Two-electron density-matrix bounds for SO₂⁻, (13e, 9o)

The model geometry is C2v, with these bond lengths in Å: each S–O 1.53. Angle: O1–S–O2 116°. H is the Coulomb Hamiltonian of 13 electrons in the 9 natural orbitals of a ²B₁ CASSCF/cc-pVDZ solution, with 10 inner orbitals (6 a₁, 1 b₁, 3 b₂) kept full. This finite model is defined by its integrals in double precision, and its lower bounds say nothing about the continuum.

Orbitals (C2v labels; main atomic weights):
1 (b₁): π(S–O); O 2p 51%, S 3p 49%
2 (b₂): mixed; O 2p 77%, S 3p 22%
3 (a₁): in-plane π(S–O); O 2p 72%, S 3p 14%
4 (a₂): nonbonding π; O 2p 98%
5 (a₁): mixed; O 2p 66%, S 3p 27%
6 (b₂): σ(S–O); O 2p 87%, S 3p 9%
7 (b₁): π*(S–O); S 3p 51%, O 2p 48%
8 (a₁): σ*(S–O); S 3p 37%, O 2p 36%
9 (b₂): σ*(S–O); S 3p 58%, O 2p 27%

The determinant Φ with occupations |222222100⟩ and unpaired spins up lies at −547.1862 hartree. E is H's lowest doublet eigenvalue, in millihartree (mEh) from there, and −E will be called the correlation energy. How closely does each positivity condition bound E, and what does it forbid?

Energy bounds are rounded outwards (lower ones down, upper ones up). The gaps and percentages that follow come from the printed numbers, and are rounded down where marked ≥.

⟨H⟩ is linear in the one- and two-electron density matrices (the moments), so its minimum under conditions that every state obeys is a lower bound, here certified in interval arithmetic. The minimizing moments are called the optimum. With annihilators a, occupations n = a†a and their total N, ⟨B†B⟩ ≥ 0 for any linear combination B of monomials aa (D), a†a† (Q) or a†a (G). For aaa (T1) or a†aa (T2), the three-electron terms cancel in ⟨B†B + BB†⟩ ≥ 0. With S_z = S = 1/2, the sum rules are ⟨X(N↑ − 7)⟩ = ⟨X(N↓ − 6)⟩ = ⟨XS₊⟩ = 0 for X = 1 or a†a. They fix 21 ↑↑, 42 ↑↓ and 15 ↓↓ electron pairs, and 1, 6 and 3 hole pairs. The 1,271 distinct moments fill blocks of these sizes.
operators | A₁ | A₂ | B₁ | B₂
D, Q, ΔS_z = 0 | 23 | 18 | 18 | 22
D, Q, ΔS_z = ±1 | 7 | 9 | 9 | 11
G, ΔS_z = 0 | 46 | 36 | 36 | 44
G, ΔS_z = ±1 | 23 | 18 | 18 | 22
T1, ΔS_z = ±1/2 | 81 | 83 | 79 | 81
T1, ΔS_z = ±3/2 | 19 | 25 | 21 | 19
T2, ΔS_z = ±1/2 | 270 | 258 | 255 | 270
T2, ΔS_z = ±3/2 | 81 | 83 | 79 | 81

H couples Φ by V = 149 mEh to a function with occupations |222121210⟩ that lies Δ = 1007 above it, so those two alone reach about Δ/2 − √(V² + Δ²/4) = −22. Full CI (473 ²B₁ functions) gives a state Ψ with the leading weights |222222100⟩ 0.940, |222121210⟩ 0.013, |222112201⟩ 0.0078, |222211111⟩ 0.0078, |222220120⟩ 0.0053, |112222201⟩ 0.0029 and occupations 1.991, 1.988, 1.988, 1.975, 1.971, 1.962, 1.032, 0.052, 0.039. Ψ proves E ≤ −93.719 and is numerically exact, so a lower bound's gap to that is its own slack. Among cheaper upper bounds, CISD (75 functions) gives −84.9, CISDT (245 functions) gives −91.99 and CISDTQ (422 functions) gives −93.565, with excitations counted by orbital occupations.

In the ladder, Pauli caps each spin orbital at one electron. An eigenvalue is the least value of a condition's mean square over B with coefficients of norm 1, and the last column has those below −10⁻⁵ of the next two conditions, at each optimum.
conditions | E ≥ | gap | gap over −E | seconds | eigenvalues
D | −17339 | 17245.281 | 18401% | 0.8 | Q −5.5, G −36
D+Pauli | −13516 | 13422.281 | 14322% | 0.6 | Q −1.0, G −11
DQ | −438 | 344.281 | 367% | 0.8 | G −0.95, T1 −0.29
DG | −123.9 | 30.181 | 32% | 1.0 | Q −0.042, T1 −0.016
DQG | −99.41 | 5.691 | 6.1% | 1.1 | T1 −0.0027, T2 −0.0048
DQG+T1 | −98.70 | 4.981 | 5.3% | 2.3 | T2 −0.0037
DQG+T2 | −94.107 | 0.388 | 0.41% | 19 | –
DQG+T1+T2 | −94.107 | 0.388 | 0.41% | 21 | –

D alone lets orbital 6 [σ(S–O)] hold 5.15 electrons, and Pauli closes 22% of the D gap.

The D+Pauli optimum violates Q, for example on orbitals 4 [nonbonding π] and 5 [mixed]. For B = a†₄↑a†₅↑, B†B = (1−n₄↑)(1−n₅↑) = 1 − n₄↑ − n₅↑ + n₄↑n₅↑ has the rounded mean 0.000 in Ψ, but −0.952 in that optimum. In all, Q closes 97% of the D+Pauli gap. Imposing this inequality alone gains next to nothing. All of Q on these 2 orbitals gives E ≥ −13496, or 0.2% of the gain from Q.

The DQ optimum violates G, for example on orbitals 4 [nonbonding π], 6 [σ(S–O)], 7 [π*(S–O)] and 8 [σ*(S–O)]. Take B₁ = a†₇↓a₄↓, B₂ = a†₆↑a₈↑ and B₃ = a†₆↓a₈↓.
rounded mean of | Ψ | DQ
B₁†B₁ = n₄↓(1−n₇↓) = n₄↓ − n₄↓n₇↓ | 0.968 | 0.771
B₂†B₂ = (1−n₆↑)n₈↑ = n₈↑ − n₆↑n₈↑ | 0.018 | 0.133
B₃†B₃ = (1−n₆↓)n₈↓ = n₈↓ − n₆↓n₈↓ | 0.017 | 0.132
B₁†B₂ = a†₄↓a₇↓a†₆↑a₈↑ = a†₄↓a†₆↑a₈↑a₇↓ | 0.085 | 0.313
B₁†B₃ = a†₄↓a₇↓a†₆↓a₈↓ = a†₄↓a†₆↓a₈↓a₇↓ | 0.074 | 0.314
B₂†B₃ = a†₈↑a₆↑a†₆↓a₈↓ = −a†₆↓a†₈↑a₈↓a₆↑ | 0.011 | 0.008
For B = B₁ − B₂ − B₃, the last column gives ⟨B†B⟩ = 0.771 + 0.133 + 0.132 − 2×0.313 − 2×0.314 + 2×0.008 = −0.202, against 0.707 in Ψ. In all, G closes 98% of the DQ gap. Imposing this 3×3 block alone gives E ≥ −431, or 2.1% of the gain from G. All of G on these 4 orbitals gives E ≥ −408, or 8.9% of that gain.

The DG optimum violates Q, for example on orbitals 1 [π(S–O)] and 7 [π*(S–O)]. For B = a†₁↓a†₇↓, B†B = (1−n₁↓)(1−n₇↓) = 1 − n₁↓ − n₇↓ + n₁↓n₇↓ has the rounded mean 0.000 in Ψ, but −0.006 in that optimum. In all, Q closes 81% of the DG gap. Imposing this inequality alone gives E ≥ −123.6, or 1.2% of the gain from Q. All of Q on these 2 orbitals gives E ≥ −123.4, or 2.0% of that gain.

The DQG optimum violates T1, for example on orbitals 3 [in-plane π(S–O)], 5 [mixed], 6 [σ(S–O)] and 8 [σ*(S–O)]. Take B₁ = a₈↓a₆↓a₃↓ and B₂ = a₈↓a₆↓a₅↓ (braces are anticommutators).
rounded mean of | Ψ | DQG
{B₁†, B₁} = n₃↓n₆↓n₈↓ + (1−n₃↓)(1−n₆↓)(1−n₈↓) = 1 − n₃↓ − n₆↓ − n₈↓ + n₃↓n₆↓ + n₃↓n₈↓ + n₆↓n₈↓ | 0.0037 | 0.0021
{B₂†, B₂} = n₅↓n₆↓n₈↓ + (1−n₅↓)(1−n₆↓)(1−n₈↓) | 0.0049 | 0.0020
{B₁†, B₂} = [n₆↓n₈↓ − (1−n₆↓)(1−n₈↓)]a†₃↓a₅↓ = −(1 − n₆↓ − n₈↓)a†₃↓a₅↓ | −0.0031 | −0.0029
In the last column the cross term's size exceeds the Cauchy–Schwarz limit √(0.0021×0.0020) = 0.0020. For B = B₁ + B₂, ⟨B†B + BB†⟩ = 0.0021 + 0.0020 − 2×0.0029 = −0.0017, against 0.0024 in Ψ. In all, T1 closes 12% of the DQG gap. Imposing this 2×2 block alone gives E ≥ −99.39, or 2.8% of the gain from T1. All of T1 on these 4 orbitals gives E ≥ −99.39, or 2.8% of that gain.

The DQG optimum violates T2, for example on orbitals 2 [mixed], 3 [in-plane π(S–O)], 6 [σ(S–O)] and 8, 9 [σ*(S–O)]. Take B₁ = a†₆↓a₉↑a₆↑, B₂ = a†₃↓a₈↑a₂↑ and B₃ = a†₈↓a₉↑a₈↑, with {B₁†, B₂} = 0.
rounded mean of | Ψ | DQG
{B₁†, B₁} = n₆↑(1−n₆↓)n₉↑ + (1−n₆↑)n₆↓(1−n₉↑) = n₆↓ − n₆↑n₆↓ + n₆↑n₉↑ − n₆↓n₉↑ | 0.0138 | 0.0169
{B₂†, B₂} = n₂↑(1−n₃↓)n₈↑ + (1−n₂↑)n₃↓(1−n₈↑) | 0.0073 | 0.0087
{B₃†, B₃} = n₈↑(1−n₈↓)n₉↑ + (1−n₈↑)n₈↓(1−n₉↑) | 0.0121 | 0.0068
{B₁†, B₃} = [n₉↑ + (1−n₉↑)]a†₆↑a†₈↓a₈↑a₆↓ = a†₆↑a†₈↓a₈↑a₆↓ | −0.0105 | −0.0107
{B₂†, B₃} = −[n₈↑ + (1−n₈↑)]a†₂↑a†₈↓a₉↑a₃↓ = −a†₂↑a†₈↓a₉↑a₃↓ | 0.0034 | 0.0034
For B = B₁ − B₂ + 2B₃, the last column gives ⟨B†B + BB†⟩ = 0.0169 + 0.0087 + 4×0.0068 − 4×0.0107 − 4×0.0034 = −0.0036, against 0.0139 in Ψ. In all, T2 closes 93% of the DQG gap. Imposing this 3×3 block alone gives E ≥ −99.39, or 0.4% of the gain from T2. All of T2 on these 5 orbitals gives E ≥ −99.07, or 6.4% of that gain.

The DQG+T1 optimum violates T2, for example on orbitals 5 [mixed], 6 [σ(S–O)] and 8, 9 [σ*(S–O)]. Take B₁ = a†₆↓a₈↑a₅↑, B₂ = a†₈↓a₉↑a₈↑ and B₃ = a†₅↓a₈↑a₆↑.
rounded mean of | Ψ | DQG+T1
{B₁†, B₁} = n₅↑(1−n₆↓)n₈↑ + (1−n₅↑)n₆↓(1−n₈↑) = n₆↓ − n₅↑n₆↓ + n₅↑n₈↑ − n₆↓n₈↑ | 0.01388 | 0.01560
{B₂†, B₂} = n₈↑(1−n₈↓)n₉↑ + (1−n₈↑)n₈↓(1−n₉↑) | 0.01215 | 0.00761
{B₃†, B₃} = (1−n₅↓)n₆↑n₈↑ + n₅↓(1−n₆↑)(1−n₈↑) | 0.00258 | 0.00330
{B₁†, B₂} = −[n₈↑ + (1−n₈↑)]a†₅↑a†₈↓a₉↑a₆↓ = −a†₅↑a†₈↓a₉↑a₆↓ | 0.01010 | 0.01077
{B₁†, B₃} = −[n₈↑ + (1−n₈↑)]a†₅↑a†₅↓a₆↓a₆↑ = −a†₅↑a†₅↓a₆↓a₆↑ | −0.00258 | −0.00302
{B₂†, B₃} = −[n₈↑ + (1−n₈↑)]a†₅↓a†₉↑a₈↓a₆↑ = −a†₅↓a†₉↑a₈↓a₆↑ | 0.00006 | −0.00009
For B = 2B₁ − 3B₂ + 2B₃, the last column gives ⟨B†B + BB†⟩ = 4×0.01560 + 9×0.00761 + 4×0.00330 − 12×0.01077 − 8×0.00302 + 12×0.00009 = −0.00823, against 0.03263 in Ψ. In all, T2 closes 92% of the DQG+T1 gap. Imposing this 3×3 block alone gains next to nothing. All of T2 on these 4 orbitals gives E ≥ −98.67, or 0.7% of the gain from T2.

The optima's moments, here and above, are uncertified. In this selection, n with no arrow counts both spins, and S is an orbital's spin.
rounded mean of | Ψ | DQG+T1+T2 | DQG+T1 | DQG | DQ
n₁ | 1.991 | 1.991 | 1.990 | 1.990 | 1.946
n₂ | 1.988 | 1.988 | 1.985 | 1.984 | 1.894
n₃ | 1.988 | 1.988 | 1.986 | 1.985 | 1.871
n₄ | 1.975 | 1.975 | 1.972 | 1.972 | 1.848
n₅ | 1.971 | 1.970 | 1.967 | 1.967 | 1.754
n₆ | 1.962 | 1.962 | 1.958 | 1.958 | 1.734
n₇ | 1.032 | 1.032 | 1.041 | 1.043 | 1.228
n₈ | 0.052 | 0.053 | 0.057 | 0.057 | 0.366
n₉ | 0.039 | 0.040 | 0.044 | 0.044 | 0.359
a†₈↑a†₈↓a₆↓a₆↑ | −0.072 | −0.073 | −0.078 | −0.078 | −0.276
a†₉↑a†₉↓a₅↓a₅↑ | −0.052 | −0.053 | −0.059 | −0.060 | −0.250
a†₈↑a†₈↓a₃↓a₃↑ | −0.042 | −0.043 | −0.055 | −0.057 | −0.012
S₆·S₈ | −0.016 | −0.016 | −0.016 | −0.016 | −0.013
S₅·S₉ | −0.011 | −0.011 | −0.011 | −0.011 | −0.007

So −94.107 ≤ E ≤ −93.719. CISD provably holds at least 84.9/99.41 ≥ 85.4% of the correlation energy by DQG, and 84.9/94.107 ≥ 90.2% by DQG+T1+T2.